Lowest level of a quantum-well structure with 100 meV barriers

In this cross-section the outer rectangles reach to infinity. The inner columns are 5, 4 and 5 nm wide, and the inner rows, from the top, 4, 5 and 8 nm high.

  1    2    3    4    5
 [6]  [7]   8   [9]  10
 11  [12] [13] [14]  15
 16   17  [18] [19]  20
 21   22  [23]  24   25

Brackets mark the well material, with V = 0 and effective mass m = 0.35. Elsewhere V = 100 meV and m = 0.4. Bound the lowest level E of −∇·c∇ + V in the plane, where c = (38.1/m) meV·nm², and its binding energy below the continuum of the quantum wells. Where is the coarse lower bound's slack?

Bounds, including those on the binding energy, are rounded outwards (lower ones down, upper ones up). Gaps and binding energies come from the printed bounds.

In meV and nm, c = 108.9 in the well and 95.25 outside. Motion along any one column or row costs at least that line's one-dimensional lowest level ε.

line | well widths | ε ≥
column 1, 6, 11, 16, 21 | 4 nm | 26.9
column 2, 7, 12, 17, 22 | 9 nm | 8.4
column 3, 8, 13, 18, 23 | unbounded | 0
column 4, 9, 14, 19, 24 | 17 nm | 2.9
column 5, 10, 15, 20, 25 | no well | 100
row 1, 2, 3, 4, 5 | no well | 100
row 6, 7, 8, 9, 10 | unbounded and 5 nm | 0
row 11, 12, 13, 14, 15 | 14 nm | 4
row 16, 17, 18, 19, 20 | 9 nm | 8.4
row 21, 22, 23, 24, 25 | 4 nm | 26.9

The outermost lines put the continuum's edge between 26.9420 and 26.9421. With ε as the potential along the other axis, and the smaller c throughout, the adiabatic bound is E ≥ 6.0 by columns and 7.2 by rows. Hard walls around a 9×13 nm rectangle give E ≤ 108.9×250π²/13689 ≤ 19.7, already a bound state.

Hersch's method gives each shared border its own number p, and adds p∫ψ² over that border to the energy on one side and −p∫ψ² on the other, which changes nothing in total. Each rectangle then separates into intervals with these Robin coefficients at their ends (c∂ψ/∂n + pψ = 0), and E is at least the lowest rectangle's level. The table gives each interval's two coefficients and its ground state, with rounded constants and coordinates measured within the rectangle, and adds up the exact levels, each rounded down.

rectangle | x ends: ground state | y ends: ground state | level ≥
1 | (open, −16.7): exp(0.175x) | (−90.6, open): exp(−0.951y) | 100 − 3.0 − 86.2 = 10.8
2 | (16.7, 69.6): sin(0.328(5−x) + 0.42) | (−97.3, open): exp(−1.02y) | 100 + 10.2 − 99.4 = 10.8
3 | (−69.6, −70.8): cosh(0.800x − 1.5) | (−51.8, open): exp(−0.544y) | 100 − 61.0 − 28.2 = 10.8
4 | (70.8, 60.7): sin(0.412x + 0.51) | (−100.1, open): exp(−1.05y) | 100 + 16.1 − 105.2 = 10.9
5 | (−60.7, open): exp(−0.637x) | (−69.3, open): exp(−0.728y) | 100 − 38.7 − 50.5 = 10.8
6 | (open, −34.1): exp(0.313x) | (40.7, 90.6): sin(0.445(4−y) + 0.49) | −10.7 + 21.5 = 10.8
7 | (34.1, 42.6): cos(0.327x − 0.76) | (−22.6, 97.3): sinh(0.0857(4−y) + 0.096) | 11.6 − 0.8 = 10.8
8 | (−42.6, −46.1): cosh(0.572x − 1.0) | (−74.2, 51.8): cosh(0.780(4−y) + 0.86) | 100 − 31.3 − 57.9 = 10.8
9 | (46.1, 92.6): sin(0.392(5−x) + 0.43) | (−30.5, 100.1): sinh(0.233(4−y) + 0.26) | 16.7 − 5.9 = 10.8
10 | (−92.6, open): exp(−0.972x) | (−15.9, 69.3): sin(0.103(4−y) + 0.14) | 100 − 90.1 + 1.0 = 10.9
11 | (open, −82.8): exp(0.869x) | (76.8, −40.7): sinh(0.423y + 0.58) | 100 − 72.0 − 17.1 = 10.9
12 | (82.8, −15.4): sin(0.0891x + 0.12) | (42.9, 22.6): cos(0.303y − 0.92) | 0.8 + 10.0 = 10.8
13 | (15.4, −1.6): cos(0.159x − 0.73) | (5.2, 74.2): sin(0.273(5−y) + 0.38) | 2.7 + 8.0 = 10.7
14 | (1.6, 92.9): sin(0.265(5−x) + 0.30) | (−3.1, 30.5): sin(0.171(5−y) + 0.55) | 7.6 + 3.1 = 10.7
15 | (−92.9, open): exp(−0.975x) | (−3.3, 15.9): cos(0.130y + 0.26) | 100 − 90.7 + 1.6 = 10.9
16 | (open, −50.8): exp(0.533x) | (0.1, −76.8): cosh(0.806y + 0.0013) | 100 − 27.1 − 62.0 = 10.9
17 | (50.8, −81.5): cosh(0.856x + 0.73) | (2.3, −42.9): cosh(0.451y + 0.054) | 100 − 69.8 − 19.4 = 10.8
18 | (81.5, 0.1): sin(0.299x + 0.38) | (35.2, −5.2): sin(0.104y + 0.31) | 9.7 + 1.1 = 10.8
19 | (−0.1, 93.9): sin(0.256(5−x) + 0.29) | (80.9, 3.1): sin(0.185y + 0.24) | 7.1 + 3.7 = 10.8
20 | (−93.9, open): exp(−0.986x) | (82, 3.3): sin(0.191y + 0.22) | 100 − 92.6 + 3.4 = 10.8
21 | (open, −92.1): exp(0.967x) | (open, −0.1): exp(0.00105y) | 100 − 89.1 − 0.1 = 10.8
22 | (92.1, −92.1): exp(0.967x) | (open, −2.3): exp(0.0241y) | 100 − 89.1 − 0.1 = 10.8
23 | (92.1, 44): sin(0.452x + 0.49) | (open, −35.2): exp(0.323y) | 22.2 − 11.4 = 10.8
24 | (−44, 42): cosh(0.462(5−x) + 1.9) | (open, −80.9): exp(0.849y) | 100 − 20.4 − 68.8 = 10.8
25 | (−42, open): exp(−0.441x) | (open, −82): exp(0.861y) | 100 − 18.6 − 70.6 = 10.8

Hence E ≥ 10.7, set by rectangles 13 and 14. Subdividing tightens this. Each row below uses the optimal p on its grid for the lower bound, and Rayleigh–Ritz with piecewise biquadratic functions for the upper one. Those end in exponential tails.

parts per inner side | per open side | numbers p | lower | upper | gap/binding | time
1 | 1 | 40 | 10.85 | 11.57 | 4.6% | 6 ms
2 | 2 | 180 | 11.08 | 11.31 | 1.5% | 20 ms
4 | 4 | 760 | 11.204 | 11.262 | 0.37% | 70 ms
8 | 8 | 3120 | 11.241 | 11.256 | 0.096% | 0.3 s
16 | 17 | 13284 | 11.2516 | 11.2552 | 0.023% | 2.3 s

It binds by 15.6868 to 15.6905 meV (the table divides by the first), where the adiabatic bound allows 19.8 and the certificate 16.3.

With undivided rectangles, the best p makes all 25 levels equal, and their Lagrange multipliers act as probabilities. On the best trial state the 25 inequalities have a total slack of 11.2552 − 10.85 ≈ 0.41. The shares, uncertified, are:

rectangle | multiplier | trial probability | slack
19 | 26.6% | 28.6% | 2.1%
18 | 22.7% | 23.3% | 9.9%
14 | 17.7% | 19.2% | 4.5%
13 | 18.6% | 17.9% | 20.4%
12 | 6.9% | 4.8% | 20.2%
9 | 2.0% | 2.0% | 3.9%
7 | 1.9% | 1.0% | 6.4%
17 | 0.7% | 0.8% | 19.0%
23 | 0.9% | 0.7% | 1.9%
8 | 0.5% | 0.5% | 5.4%
24 | 0.2% | 0.2% | 3.6%
6 | 0.4% | 0.1% | 0.5%
11 | 0.1% | 0.1% | 1.3%
the other twelve together | 0.8% | 0.8% | 0.9%